Proving the ground-state spin of a seven-site cluster with 10 bonds as the repulsion varies

The seven sites have one orbital each, and the 10 bonds are 1–2–3–4, 1–3, 1–4, 2–4, 2–6, 2–7, 3–5 and 3–6. The Hamiltonian is H = −t Σ hᵢⱼ + Σ εᵢnᵢ + U Σ nᵢ↑nᵢ↓, where hᵢⱼ = Σσ (c†ᵢσ cⱼσ + h.c.) hops along a bond. Here t = −1, so energies are in units of |t|. The site energy εᵢ is 1 on sites 1 and 4, and 0 elsewhere.

E(S) is the finite model's lowest energy with four electrons and total spin S. Which spin is lowest at each point of 6 ≤ U ≤ 16?

Lower bounds are rounded down, intervals where the spin is proved are rounded inwards, and those that contain a crossing outwards. Percentages come from the printed intervals.

The one-electron levels are −1.764, −1.618, 0 (twice), 0.618, 0.875 and 3.889, so four free electrons close a shell below a gap of 1.618. Values on a grid prove nothing in between, but each E is a minimum of functions linear in U, and so is concave. It therefore lies above the chord through any two lower bounds, between their points, and below the straight line ⟨H(U)⟩ of any one trial state, whose slope is that state's number of doubly occupied sites. The lower bounds below come from verified Cholesky factorizations (the numbers of multiplets are 196 for S = 0 and 210 for S = 1; 0.1 s in all), and the lines from the lowest state at each point, rounded upwards.

U | E(0) ≥ | line above E(0) | E(1) ≥ | line above E(1) | other spins ≥
6 | −4.1803 | −5.2096 + 0.1716U | −3.8889 | −4.372 + 0.0806U | −3.3818
11 | −3.6519 | −4.3568 + 0.0641U | −3.6397 | −3.9747 + 0.0305U | −3.3818
12 | −3.5926 | −4.2505 + 0.0549U | −3.6115 | −3.9252 + 0.0262U | −3.3818
16 | −3.4245 | −3.939 + 0.0322U | −3.5308 | −3.7792 + 0.0156U | −3.3818

The lines above E(0) from U = 6 and 11 meet at U ≈ 7.933, at a height of −3.8483. The nearest rival chord, under E(1), is at −3.7926 there and clears both ends too, so S = 0 on that whole interval. Between U = 11 and 12, the chord under E(1) minus the line −4.3568 + 0.0641U above E(0) goes from 0.0120 to −0.0239, which gives S = 0 from 11 up to 11.33. Between U = 12 and 11, the chord under E(0) minus the line −3.9252 + 0.0262U above E(1) goes from 0.0182 to −0.0149, which gives S = 1 from 12 down to 11.451. The points were chosen one at a time, each near the middle of a long stretch that was still open. Using every interval's chords and the lines from its two ends, they decide this much:

point added | proved | share of the range left open
6 and 16 | S = 0 on (6, 8.14); S = 1 on (14.25, 16) | 61%
12 | S = 0 on (6, 9.71); S = 1 on (11.75, 16) | 20%
11 | S = 0 on (6, 11.33); S = 1 on (11.45, 16) | 1.2%

The singlet and the triplet cross somewhere in 11.33 ≤ U ≤ 11.45. At U = 11 their lines' slopes are 0.0641 and 0.0305, so raising U favours the triplet.